# Turning a rounded numerical certificate into a proof: the π electrons of S₃ as a chain with spacing 2.05 Å and an angle of 135°

S₃, as a chain with spacing 2.05 Å and an angle of 135°. We keep 4 electrons in 3 atom-centred combinations of RHF/6-31G orbitals, and freeze the other 44. They are 1 = p(S1), 2 = p(S2), 3 = p(S3).

H = Σ h_pq E_pq + ½ Σ (pq|rs) (E_pq E_rs − δ_qr E_ps), where E_pq = a†_p↑ a_q↑ + a†_p↓ a_q↓. It is defined by these rounded integrals, in units of 5 millihartree, with h_pq = h_qp and (pq|rs) = (qp|rs) = (rs|pq). Any others are zero.
h11 = −221, h22 = −255, h33 = −221, h12 = −12, h23 = −12
(11|11) = 95, (11|22) = 46, (11|33) = 27, (22|22) = 98, (22|33) = 46, (33|33) = 95
(11|13) = 1, (22|12) = −1, (22|23) = −1, (33|13) = 1

Proved bounds are rounded outwards, and the gaps between them come from the printed numbers. Means, estimates and other approximate numbers below are rounded one at a time, so a list of them can miss its exact total in the last digit, and one that shows as zero may just be small.

Let E be the lowest energy of 4 electrons with total spin 0. A numerical solver can find a sum of squares that nearly equals H − L, but its output is inexact, so it proves nothing as it stands. The aim is to repair it while giving up as little of L as possible. We keep very few digits here, so that the cost of each step shows.

## A trial state

H is small enough to diagonalize numerically, so we use the ground state and its energy to choose a short trial state, allowing up to nine configurations and 30 determinants in all. For an upper bound, mix these configurations, where |2↑↓⟩ means a†_1↑ a†_1↓ a†_2↑ a†_3↓ acting on the vacuum, and so on:
φ1 = |2↑↓⟩ − |2↓↑⟩ + |↑↓2⟩ − |↓↑2⟩
φ2 = |↑2↓⟩ − |↓2↑⟩
φ3 = |202⟩
φ4 = |220⟩ + |022⟩
The determinant |2↑↓⟩ has the energy −2·221 − 255 − 221 + 95 + 2·46 + 2·27 + 46 = −631. By the Slater–Condon rules, the lower triangle of ⟨φi|H + 631|φj⟩ is
φ1: −8
φ2: 52, −24
φ3: −48, 0, 45
φ4: −52, 4, 0, 112
Take ψ = 15 φ1 − 20 φ2 + 9 φ3 + 5 φ4. Then ⟨ψ|H + 631|ψ⟩ = −57715 and ⟨ψ|ψ⟩ = 1831, so E ≤ −631 − 57715/1831 ≤ −662.52.

## The solver's answer

Let e_pqrs = E_pq E_rs − δ_qr E_ps, n_p = E_pp and T_pq = E_pq + E_qp, with numbers in place of subscripts, as in e1123, let N count the electrons, and let S² be the square of their total spin. P_pp = a_p↓ a_p↑ and P_pq = a_q↓ a_p↑ + a_p↓ a_q↑ remove singlet pairs. R_pq = (√2 a_q↑ a_p↑, a_q↓ a_p↑ + a_q↑ a_p↓, √2 a_q↓ a_p↓) removes a triplet pair. S_pq = ½ a_p† σ a_q, with σ the Pauli matrices, is a spin vector. Products of vectors are summed over their components. We give the solver a small penalty, refined over three runs, that favours using fewer operators. The solver says that H − L ≈ Σ G_XY X†Y + Z, with L = −662.53, where
Z = (N − 4)(−127.3 + 13.7 n1 + 44.5 n2 + 13.7 n3 + 1.9 T12 + 8.9 T13 + 1.9 T23) + 2.6 S²
vanishes on the states in question. G should be positive semidefinite, which would make the first part a sum of squares. It has these blocks, shown by their lower triangles.

Block 1:
P11†: 73.4
P22†: 2.9, 3.1
P33†: 1, 2.9, 73.4
P12†: 0.6, 0.3, 2.4, 0.1
P13†: −7.4, −1, −7.4, −0.3, 1.5
P23†: 2.4, 0.3, 0.6, 0, −0.3, 0.1

Block 2:
n1: 1.5
E12: −1, 0.7
E13: 0.9, −0.4, 1.9
E21: 2.7, −1.9, 1.1, 5.1
n2: −2.5, 1.6, −2.5, −4.2, 5
E23: 1.5, −0.7, 3.1, 2, −4.2, 5.1
E31: 1.6, −1.2, 0.6, 3.1, −2.5, 1.1, 1.9
E32: −0.6, 0.3, −1.2, −0.7, 1.6, −1.9, −0.4, 0.7
n3: 1, −0.6, 1.6, 1.5, −2.5, 2.7, 0.9, −1, 1.5

Block 3:
S11: 3.2
S12: −0.2, 0.3
S13: 1.7, −0.6, 1.8
S21: 5.9, −0.6, 3.4, 11
S22: 0.5, −0.1, 0.4, 0.9, 0.1
S23: 3.7, −1.6, 4.4, 7.7, 0.9, 11
S31: 2.3, −0.3, 1.5, 4.4, 0.4, 3.4, 1.8
S32: −0.9, 0, −0.3, −1.6, −0.1, −0.6, −0.6, 0.3
S33: 1.8, −0.9, 2.3, 3.7, 0.5, 5.9, 1.7, −0.2, 3.2

## What is wrong with it

First, the identity isn't exact. To find the error ε = H − L − Z − Σ G X†Y, put everything in normal order, using
P_pr†P_qs = e_pqrs + e_psrq, halved for each P with two equal indices
E_qp†E_rs = e_pqrs + δ_qr E_ps
S_qp†S_rs = ¾ δ_qr E_ps − ¼ e_pqrs − ½ e_psrq
The adjoints of P and R give the same two-electron terms, along with one-electron terms and constants from their commutators. An operator and its adjoint have the same mean in a real state, so we count them together. For example, here are a few coefficients in H, less those in Z and in each block that has them:
e1111: 47.5 − 11.75 − 36.7 − 1.5 + 2.4 = −0.05
e1122: 46 − 56.9 − 0.1 + 5 + 5.9 = −0.1
e1133: 27 − 26.1 − 1.5 − 2 + 2.7 = 0.1
e2222: 49 − 42.55 − 1.55 − 5 + 0.075 = −0.025
e3333: 47.5 − 11.75 − 36.7 − 1.5 + 2.4 = −0.05
Altogether,
ε = 0.03 − 0.05 E11 − 0.35 E12 − 0.45 E13 + 0.225 E22 − 0.35 E23 − 0.05 E33 − 0.05 e1111 + 0.15 e1112 − 0.1 e1122 + 0.2 e1123 + 0.1 e1133 + 0.05 e1213 + 0.025 e1221 + 0.05 e1223 − 0.1 e1231 + 0.2 e1233 + 0.05 e1313 + 0.3 e1322 + 0.05 e1323 − 0.1 e1332 − 0.025 e2222 − 0.1 e2233 + 0.025 e2332 + 0.15 e2333 − 0.05 e3333

Second, an optimal G has eigenvalues at zero, and rounding pushes some of them below it. The blocks' lowest eigenvalues, rounded down and checked exactly, are −0.073, −0.08 and −0.087.

## The crudest repair

The mean of each E is at most 2 in size, and that of each e at most 4. Adding up the sizes of the coefficients gives ε ≥ 0.03 − 2·1.475 − 4·1.875 = −10.42. A block whose lowest eigenvalue is −η is at least −η Σ X†X, and each X†X is at most its largest eigenvalue:
block 1: Σ X†X ≤ 1 + 1 + 1 + 2 + 2 + 2 = 9
block 2: Σ X†X ≤ 4 + 2 + 2 + 2 + 4 + 2 + 2 + 2 + 4 = 24
block 3: Σ X†X ≤ 0.75 + 1.5 + 1.5 + 1.5 + 0.75 + 1.5 + 1.5 + 1.5 + 0.75 = 11.25
So E ≥ −662.53 − 10.42 − 9·0.073 − 24·0.08 − 11.25·0.087 = −676.50575.

## Using the number of pairs

That allows every term of ε to be as bad as the limits of 2 and 4 permit, all at once, although its mean in ψ is only about 0.22. A better way is to treat ε like a Hamiltonian. For a fixed number of particles it is a constant plus a sum over pairs, with its one-particle part shared among each particle's partners. So it is at least that constant, plus the number of singlet pairs times the lowest singlet eigenvalue of that two-particle matrix, and the same for triplets. Here the electrons form 3 singlet and 3 triplet pairs, and the 2 holes 1 and 0. With the eigenvalues rounded down,
by electrons, ε ≥ 0.03 − 3·0.186 − 3·0.184 = −1.08
by holes, ε ≥ −0.47 + 0.081 = −0.389

The same method applies to the sum of the terms −η Σ X†X, whose mean in ψ is about −1.36. By electrons, it is at least −0.657 − 3·0.32 + 3·0.059 = −1.44. By holes, it is at least −0.96 − 0.407 = −1.367. So E ≥ −662.53 − 0.389 − 1.367 = −664.286.

## Letting the pair blocks absorb the errors

An error only matters in the directions where G is nearly zero. Elsewhere G can absorb it for nothing. The blocks of P and R are themselves a two-particle matrix for electrons, and those of their adjoints are one for holes. So add ε, and the terms −η Σ X†X of all the other blocks, to one of these before taking its lowest eigenvalues.
With block 1, by holes, the sum is at least −1.43 − 0.004 = −1.434.
So E ≥ −662.53 − 1.434 = −663.964.

## Raising only the cheap diagonal entries

Adding η to every diagonal entry of a block costs η times the mean of Σ X†X. It may be cheaper to raise only the entries that its negative directions need, and among those to prefer an X†X with a small mean in ψ.
In block 2 the means are about 1.90, 0.96, 1.15, 0.83, 2.35, 0.83, 1.15, 0.96 and 1.90. Adding 0.11 for E12, 0.11 for E21, 0.11 for E23 and 0.11 for E32 makes it positive.
In block 3 the means are about 0.51, 0.35, 0.20, 0.25, 0.37, 0.25, 0.20, 0.35 and 0.51. Adding 0.15 for S11, 0.04 for S12, 0.1 for S13, 0.01 for S22, 0.1 for S31, 0.04 for S32 and 0.15 for S33 makes it positive.
With these in place of the terms in η, the sum by holes is at least −0.47 − 0.395 = −0.865. So E ≥ −662.53 − 0.865 = −663.395.

## Writing out the squares instead

Another way to make a block positive is to write it as explicit squares. Complete the square on its largest diagonal entry, round the coefficients, and repeat until only rounding errors are left. Squares are positive however they are rounded, and what is left of the block joins ε.
block 2: 5.1|E21 + 0.53 n1 − 0.37 E12 + 0.22 E13 − 0.82 n2 + 0.39 E23 + 0.61 E31 − 0.14 E32 + 0.29 n3|² + 4.32|E23 + 0.1 n1 + 0.01 E12 + 0.62 E13 − 0.59 n2 − 0.03 E31 − 0.37 E32 + 0.49 n3|²
block 3: 11|S21 + 0.54 S11 − 0.05 S12 + 0.31 S13 + 0.08 S22 + 0.7 S23 + 0.4 S31 − 0.15 S32 + 0.34 S33|² + 5.61|S23 − 0.08 S11 − 0.22 S12 + 0.36 S13 + 0.05 S22 + 0.06 S31 + 0.1 S32 + 0.59 S33|²
With no terms in η, the sum by holes is then at least −0.47 + 0.115 = −0.355. So E ≥ −662.53 − 0.355 = −662.885.

## What each repair costs

| repair | loss from L, in millihartree |
| --- | --- |
| adding up the sizes | 69.9 |
| counting pairs | 8.78 |
| absorbing the errors | 7.17 |
| raising only the cheap entries | 4.33 |
| writing out the squares | 1.77 |

## Result

So, rounding outwards, −662.89 ≤ E ≤ −662.52 is proved for this Hamiltonian. The window is 0.37 wide (about 1.9 millihartree). Diagonalizing in floating point gives E ≈ −662.53, which isn't part of the proof.

# The same method for the π electrons of S₃ as a chain with spacing 2.05 Å and an angle of 75°

S₃, as a chain with spacing 2.05 Å and an angle of 75°. We keep 4 electrons in 3 atom-centred combinations of RHF/6-31G orbitals, and freeze the other 44. They are 1 = p(S1), 2 = p(S2), 3 = p(S3).

H = Σ h_pq E_pq + ½ Σ (pq|rs) (E_pq E_rs − δ_qr E_ps), where E_pq = a†_p↑ a_q↑ + a†_p↓ a_q↓. It is defined by these rounded integrals, in units of 5 millihartree, with h_pq = h_qp and (pq|rs) = (qp|rs) = (rs|pq). Any others are zero.
h11 = −237, h22 = −256, h33 = −237, h12 = −13, h13 = −6, h23 = −13
(11|11) = 95, (11|22) = 45, (11|33) = 39, (22|22) = 98, (22|33) = 45, (33|33) = 95

Let E be the lowest energy of 4 electrons with total spin 1.

## A trial state

H is small enough to diagonalize numerically, so we use the ground state and its energy to choose a short trial state, allowing up to nine configurations and 30 determinants in all. For an upper bound, mix these configurations, where |↑2↑⟩ means a†_1↑ a†_2↑ a†_2↓ a†_3↑ acting on the vacuum, and so on:
φ1 = |↑2↑⟩
φ2 = |2↑↑⟩ + |↑↑2⟩
The determinant |↑2↑⟩ has the energy −237 − 2·256 − 237 + 98 + 2·45 + 39 + 2·45 = −669. By the Slater–Condon rules, the lower triangle of ⟨φi|H + 669|φj⟩ is
φ1: 0
φ2: 26, 8
Take ψ = 20 φ1 − 13 φ2. Then ⟨ψ|H + 669|ψ⟩ = −12168 and ⟨ψ|ψ⟩ = 738, so E ≤ −669 − 12168/738 ≤ −685.48.

## The solver's answer

The solver says that H − L ≈ Σ G_XY X†Y + Z, with L = −685.49, where
Z = (N − 4)(−149.5 + 35 n1 + 15.6 n2 + 35 n3 + 0.5 T12 + 0.4 T13 + 0.5 T23) + 10.8(S² − 2)
vanishes on the states in question. G should be positive semidefinite, which would make the first part a sum of squares. It has these blocks, shown by their lower triangles.

Block 1:
P11†: 11.9
P22†: 1.3, 81
P33†: 8, 1.3, 11.9
P12†: 2.9, −0.4, 2.5, 0.8
P13†: −1.6, −5.8, −1.6, −0.4, 0.6
P23†: 2.5, −0.4, 2.9, 0.7, −0.4, 0.8

Block 2:
n1: 14.6
E12: −7.5, 6.9
E13: −3.7, −1.2, 5.1
E21: 4.1, −0.7, −1.6, 3.1
n2: −0.5, 0.7, −0.6, −0.8, 1
E23: −4.8, 2.9, 1.6, 0.3, −0.8, 3.1
E31: 4.9, −0.9, −4, 1.6, −0.6, −1.6, 5.1
E32: 4.6, −1, −0.9, 2.9, 0.7, −0.7, −1.2, 6.9
n3: −13.2, 4.6, 4.9, −4.8, −0.5, 4.1, −3.7, −7.5, 14.6

## What is wrong with it

First, the identity isn't exact.
For example, here are a few coefficients in H, less those in Z and in each block that has them:
e1111: 47.5 − 26.9 − 5.95 − 14.6 = 0.05
e1123: −1 + 0.8 + 0.4 = 0.2
e1133: 39 − 64.6 − 0.6 + 26.4 = 0.2
e1233: −1 + 0.8 + 0.4 = 0.2
e3333: 47.5 − 26.9 − 5.95 − 14.6 = 0.05
Altogether,
ε = −0.11 − 0.1 E11 + 0.2 E12 − 0.4 E13 + 0.2 E23 − 0.1 E33 + 0.05 e1111 + 0.2 e1123 + 0.2 e1133 + 0.1 e1212 + 0.2 e1233 + 0.2 e1322 + 0.1 e2323 + 0.05 e3333

Second, an optimal G has eigenvalues at zero, and rounding pushes some of them below it. The blocks' lowest eigenvalues, rounded down and checked exactly, are −0.053 and −0.083.

## The crudest repair

Adding up the sizes of the coefficients gives ε ≥ −0.11 − 2·1 − 4·1.1 = −6.51. A block whose lowest eigenvalue is −η is at least −η Σ X†X, and each X†X is at most its largest eigenvalue:
block 1: Σ X†X ≤ 1 + 1 + 1 + 2 + 2 + 2 = 9
block 2: Σ X†X ≤ 4 + 2 + 2 + 2 + 4 + 2 + 2 + 2 + 4 = 24
So E ≥ −685.49 − 6.51 − 9·0.053 − 24·0.083 = −694.469.

## Using the number of pairs

That allows every term of ε to be as bad as the limits of 2 and 4 permit, all at once, although its mean in ψ is only about 0.22. A better way is to treat ε like a Hamiltonian. Here the electrons form 2 singlet and 4 triplet pairs, and the 2 holes 0 and 1. With the eigenvalues rounded down,
by electrons, ε ≥ −0.11 − 2·0.2 − 4·0.181 = −1.234
by holes, ε ≥ 0.49 − 0.838 = −0.348

The same method applies to the sum of the terms −η Σ X†X, whose mean in ψ is about −0.66. By electrons, it is at least −0.477 − 2·0.332 + 4·0.106 = −0.717. By holes, it is at least −0.996 + 0.332 = −0.664. So E ≥ −685.49 − 0.348 − 0.664 = −686.502.

## Letting the pair blocks absorb the errors

The blocks of P and R are themselves a two-particle matrix for electrons, and those of their adjoints are one for holes. So add ε, and the terms −η Σ X†X of all the other blocks, to one of these before taking its lowest eigenvalues.
With block 1, by holes, the sum is at least −0.506 − 0.506 = −1.012.
So E ≥ −685.49 − 1.012 = −686.502.

## Raising only the cheap diagonal entries

In block 2 the means are about 1.69, 0.54, 0.23, 0.23, 2.63, 0.23, 0.23, 0.54 and 1.69. Adding 0.09 for n1, 0.03 for E12, 0.14 for E13, 0.18 for E21, 0.18 for E23, 0.14 for E31, 0.03 for E32 and 0.09 for n3 makes it positive.
With these in place of the terms in η, the sum by holes is at least −0.23 − 0.691 = −0.921. So E ≥ −685.49 − 0.921 = −686.411.

## Writing out the squares instead

block 2: 14.6|n1 − 0.51 E12 − 0.25 E13 + 0.28 E21 − 0.03 n2 − 0.33 E23 + 0.34 E31 + 0.32 E32 − 0.9 n3|² + 5.4|E32 + 0.26 E12 + 0.05 E13 + 0.29 E21 + 0.16 n2 + 0.16 E23 − 0.52 E31 − 0.61 n3|² + 4.17|E13 − 0.75 E12 − 0.16 E21 − 0.18 n2 + 0.08 E23 − 0.63 E31 + 0.43 n3|² + 1.39|E21 + 0.34 E12 − 0.75 n2 + 1.04 E23 + 0.43 E31 + 0.09 n3|² + 0.23|E12 + 0.19 n2 − 0.1 E23 + 0.81 E31 + 0.25 n3|²
With no terms in η, the sum by holes is then at least −0.612708 − 0.328 = −0.940708. So E ≥ −685.49 − 0.940708 = −686.430708.

## What each repair costs

| repair | loss from L, in millihartree |
| --- | --- |
| adding up the sizes | 44.9 |
| counting pairs | 5.06 |
| absorbing the errors | 5.06 |
| raising only the cheap entries | 4.61 |
| writing out the squares | 4.70 |

## Result

So, rounding outwards, −686.42 ≤ E ≤ −685.48 is proved for this Hamiltonian. The window is 0.94 wide (about 4.7 millihartree). Diagonalizing in floating point gives E ≈ −685.49, which isn't part of the proof.

# The same method for the π electrons of S₃ as a chain with spacing 2.05 Å and an angle of 65°

S₃, as a chain with spacing 2.05 Å and an angle of 65°. We keep 4 electrons in 3 atom-centred combinations of RHF/6-31G orbitals, and freeze the other 44. They are 1 = p(S1), 2 = p(S2), 3 = p(S3).

H = Σ h_pq E_pq + ½ Σ (pq|rs) (E_pq E_rs − δ_qr E_ps), where E_pq = a†_p↑ a_q↑ + a†_p↓ a_q↓. It is defined by these rounded integrals, in units of 5 millihartree, with h_pq = h_qp and (pq|rs) = (qp|rs) = (rs|pq). Any others are zero.
h11 = −247, h22 = −249, h33 = −247, h12 = −13, h13 = −10, h23 = −13
(11|11) = 95, (11|22) = 45, (11|33) = 43, (22|22) = 98, (22|33) = 45, (33|33) = 95
(22|13) = 1

Let E be the lowest energy of 4 electrons with total spin 1.

## A trial state

H is small enough to diagonalize numerically, so we use the ground state and its energy to choose a short trial state, allowing up to nine configurations and 30 determinants in all. For an upper bound, mix these configurations, where |2↑↑⟩ means a†_1↑ a†_1↓ a†_2↑ a†_3↑ acting on the vacuum, and so on:
φ1 = |2↑↑⟩ + |↑↑2⟩
φ2 = |↑2↑⟩
The determinant |2↑↑⟩ has the energy −2·247 − 249 − 247 + 95 + 2·45 + 2·43 + 45 = −674. By the Slater–Condon rules, the lower triangle of ⟨φi|H + 674|φj⟩ is
φ1: −18
φ2: 26, 3
Take ψ = 10 φ1 − 10 φ2. Then ⟨ψ|H + 674|ψ⟩ = −6700 and ⟨ψ|ψ⟩ = 300, so E ≤ −674 − 6700/300 ≤ −696.33.

## The solver's answer

The solver says that H − L ≈ Σ G_XY X†Y + Z, with L = −696.34, where
Z = (N − 4)(−159 + 29.3 n1 + 34.2 n2 + 29.3 n3 − 0.7 T12 − T13 − 0.7 T23) + 11.5(S² − 2)
vanishes on the states in question. G should be positive semidefinite, which would make the first part a sum of squares. It has these blocks, shown by their lower triangles.

Block 1:
P11†: 30.1
P22†: 10.1, 22.2
P33†: 11, 10.1, 30.1
P12†: 1.1, 0.8, 0, 0.1
P13†: 2, 1.3, 2, 0.1, 0.2
P23†: 0, 0.8, 1.1, 0, 0.1, 0.1

Block 2:
n1: 11.7
E12: −6.6, 7.1
E13: −5.2, −0.4, 5.6
E21: 6.2, −5.1, −1.3, 4.3
n2: −6.4, 5.8, 1, −6, 12.3
E23: 0.1, −0.7, 0.3, 1.5, −6, 4.3
E31: 4.2, 1.3, −5.5, 0.3, 1, −1.3, 5.6
E32: 0.5, −1.5, 1.3, −0.7, 5.8, −5.1, −0.4, 7.1
n3: −5, 0.5, 4.2, 0.1, −6.4, 6.2, −5.2, −6.6, 11.7

## What is wrong with it

First, the identity isn't exact.
For example, here are a few coefficients in H, less those in Z and in each block that has them:
e1111: 47.5 − 20.675 − 15.05 − 11.7 = 0.075
e1122: 45 − 57.75 − 0.1 + 12.8 = −0.05
e1133: 43 − 52.85 − 0.2 + 10 = −0.05
e2222: 49 − 25.575 − 11.1 − 12.3 = 0.025
e3333: 47.5 − 20.675 − 15.05 − 11.7 = 0.075
Altogether,
ε = 0.14 + 0.075 E11 − 0.2 E12 − 0.2 E13 − 0.125 E22 − 0.2 E23 + 0.075 E33 + 0.075 e1111 − 0.05 e1122 − 0.05 e1133 + 0.1 e1212 + 0.2 e1222 + 0.2 e1232 + 0.1 e1331 + 0.025 e2222 + 0.2 e2223 − 0.05 e2233 + 0.1 e2323 + 0.075 e3333

Second, an optimal G has eigenvalues at zero, and rounding pushes some of them below it. The blocks' lowest eigenvalues, rounded down and checked exactly, are −0.037 and −0.157.

## The crudest repair

Adding up the sizes of the coefficients gives ε ≥ 0.14 − 2·0.875 − 4·1.225 = −6.51. A block whose lowest eigenvalue is −η is at least −η Σ X†X, and each X†X is at most its largest eigenvalue:
block 1: Σ X†X ≤ 1 + 1 + 1 + 2 + 2 + 2 = 9
block 2: Σ X†X ≤ 4 + 2 + 2 + 2 + 4 + 2 + 2 + 2 + 4 = 24
So E ≥ −696.34 − 6.51 − 9·0.037 − 24·0.157 = −706.951.

## Using the number of pairs

That allows every term of ε to be as bad as the limits of 2 and 4 permit, all at once, although its mean in ψ is only about −0.13. A better way is to treat ε like a Hamiltonian. Here the electrons form 2 singlet and 4 triplet pairs, and the 2 holes 0 and 1. With the eigenvalues rounded down,
by electrons, ε ≥ 0.14 − 2·0.296 − 4·0.125 = −0.952
by holes, ε ≥ −0.26

The same method applies to the sum of the terms −η Σ X†X, whose mean in ψ is about −1.26. By electrons, it is at least −0.333 − 2·0.628 + 4·0.074 = −1.293. By holes, it is at least −1.884 + 0.628 = −1.256. So E ≥ −696.34 − 0.26 − 1.256 = −697.856.

## Letting the pair blocks absorb the errors

The blocks of P and R are themselves a two-particle matrix for electrons, and those of their adjoints are one for holes. So add ε, and the terms −η Σ X†X of all the other blocks, to one of these before taking its lowest eigenvalues.
With block 1, by holes, the sum is at least −2.144 + 0.628 = −1.516.
So E ≥ −696.34 − 1.516 = −697.856.

## Raising only the cheap diagonal entries

In block 2 the means are about 2.00, 0.33, 0.33, 0.33, 2.00, 0.33, 0.33, 0.33 and 2.00. Adding 0.01 for E12, 0.17 for E13, 0.27 for E21, 0.27 for E23, 0.17 for E31 and 0.01 for E32 makes it positive.
With these in place of the terms in η, the sum by holes is at least −0.26 − 0.24 = −0.5. So E ≥ −696.34 − 0.5 = −696.84.

## Writing out the squares instead

block 2: 12.3|n2 − 0.52 n1 + 0.47 E12 + 0.08 E13 − 0.49 E21 − 0.49 E23 + 0.08 E31 + 0.47 E32 − 0.52 n3|² + 8.37|n1 − 0.43 E12 − 0.56 E13 + 0.37 E21 − 0.36 E23 + 0.56 E31 + 0.42 E32 − 0.99 n3|² + 2.91|E32 − 0.93 E12 + 0.97 E13 + 0.29 E21 − 0.34 E23 − 0.97 E31 − 0.04 n3|² + 0.32|E12 − 0.79 E13 − 0.47 E21 − 0.26 E23 + 0.72 E31 − 0.52 n3|²
With no terms in η, the sum by holes is then at least −0.306804 − 0.025 = −0.331804. So E ≥ −696.34 − 0.331804 = −696.671804.

## What each repair costs

| repair | loss from L, in millihartree |
| --- | --- |
| adding up the sizes | 53.1 |
| counting pairs | 7.58 |
| absorbing the errors | 7.58 |
| raising only the cheap entries | 2.50 |
| writing out the squares | 1.66 |

## Result

So, rounding outwards, −696.68 ≤ E ≤ −696.33 is proved for this Hamiltonian. The window is 0.35 wide (about 1.7 millihartree). Diagonalizing in floating point gives E ≈ −696.34, which isn't part of the proof.